Weighted Anderson clusters for a spin-(1, 3/2, ½) Heisenberg strip with three sites, one triangle and one square per cell

Each cell n ∈ ℤ has spins aₙ, bₙ and cₙ of lengths 1, 3/2 and ½ (ħ = 1), and

H = Σₙ [aₙ·bₙ + bₙ·aₙ₊₁ + aₙ·cₙ + cₙ·aₙ₊₂ + bₙ·bₙ₊₁ + cₙ·cₙ₊₁].

Bound the ground-state energy per cell, e, by sharing each coupling among its copies in a finite cluster, equally and then optimally.

Gaps come from the printed, rounded bounds.

If the translates of K add up to H, then e is at least K's lowest level. All bounds are verified and rounded outwards. On the consecutive sites b₁, c₁, a₂, b₂, c₂, a₃ (written b₁…a₃), equal shares give

K = a₂·b₂ + (1/2) (b₁·a₂ + b₂·a₃) + a₂·c₂ + c₁·a₃ + b₁·b₂ + c₁·c₂.

The lowest sectors of K begin at −6.245 for total spin 0 (10 multiplets), −6.863 for 1 (25), −6.081 for 2 (29) and −4.147 for 3 (23). So e ≥ −6.863.

The lowest multiplet has ⟨b₁·a₂⟩ = 0.95 and ⟨b₂·a₃⟩ = −1.30. To first order, moving part of a positive coupling to a copy with a higher mean raises the level. Optimizing and rounding gives

K = a₂·b₂ + 0.9 b₁·a₂ + 0.1 b₂·a₃ + a₂·c₂ + c₁·a₃ + b₁·b₂ + c₁·c₂.

The lowest sectors of K begin at −6.157 for total spin 0, −6.337 for 1, −5.286 for 2 and −3.445 for 3. So e ≥ −6.337. This cluster's −6.335 in the table below uses the shares before rounding.

Matrix-product states of bond dimension χ give e ≤ −4.215 (χ = 2), −4.515 (χ = 4), −4.718 (χ = 8), −4.784 (χ = 16), −4.819 (χ = 32) and −4.881 (χ = 48). For 7 of the 9 clusters tried, picked by their results, the table has the lower bound with equal shares, that level's total spin, and the bound with optimized shares. A gap is the distance to −4.881 as a fraction of |e| ≈ 4.881.

cluster | spins | states | equal shares | total spin | gap | optimized | gap | time
b₁…a₃ | 6 | 576 | −6.863 | 1 | 41% | −6.335 | 30% | 0.04 s
c₁…c₃ | 7 | 1152 | −6.626 | ½ | 36% | −6.019 | 23% | 0.1 s
a₁…a₃ | 7 | 1728 | −6.638 | 0 | 36% | −5.929 | 21% | 0.1 s
b₁…b₃ | 7 | 2304 | −5.941 | ½ | 22% | −5.714 | 17% | 0.05 s
b₁…c₃ | 8 | 4608 | −5.787 | 1 | 19% | −5.600 | 15% | 0.2 s
b₁…a₄ | 9 | 13824 | −5.835 | 1 | 20% | −5.330 | 9.2% | 1 s
c₁…b₄ | 9 | 13824 | −5.835 | 1 | 20% | −5.330 | 9.2% | 1 s

So −5.330 ≤ e ≤ −4.881. The lower bound comes from the row c₁…b₄, whose shares are listed below. On b₁…b₃ optimizing gains 0.227. With the rest kept equal, reweighting aₙ·bₙ alone recovers 91% of the unrounded gain; bₙ·aₙ₊₁ alone, 91%; bₙ·bₙ₊₁ alone, under 0.1% (separate gains need not add up).

On c₁…b₄, the rounded shares below, listed from left to right, prove e ≥ −5.330. At the optimum, some state of the lowest level gives all copies of a term one mean. The means are uncertified.

term | copies' means at equal shares | new shares | common mean at the optimum | trial state
aₙ·bₙ | −1.87, 0.62, 0.24 | 0.08, 0.58, 0.34 | −0.723 | −0.569
bₙ·aₙ₊₁ | −1.45, −1.16 | 0.43, 0.57 | −0.776 | −0.576
aₙ·cₙ | −0.29, −0.82 | 0.75, 0.25 | −0.678 | −0.596
cₙ·aₙ₊₂ | −0.82, −0.72 | 0.17, 0.83 | −0.614 | −0.586
bₙ·bₙ₊₁ | −2.43, −2.87 | 0.51, 0.49 | −2.304 | −2.320
cₙ·cₙ₊₁ | −0.20, −0.20 | 0.46, 0.54 | −0.233 | −0.234

With coupling J on cₙ·cₙ₊₁, the cluster b₁…a₃ has these rounded best shares. The upper bounds use χ ≤ 16.

J | equal-share bound | shares of bₙ·aₙ₊₁ | e ≥ | e ≤
0.25 | −6.884 | 1, 0 | −6.268 | −4.792
0.5 | −6.867 | 1, 0 | −6.300 | −4.764
1.5 | −6.911 | 0.9, 0.1 | −6.497 | −4.912
2 | −7.025 | 5/6, 1/6 | −6.699 | −5.065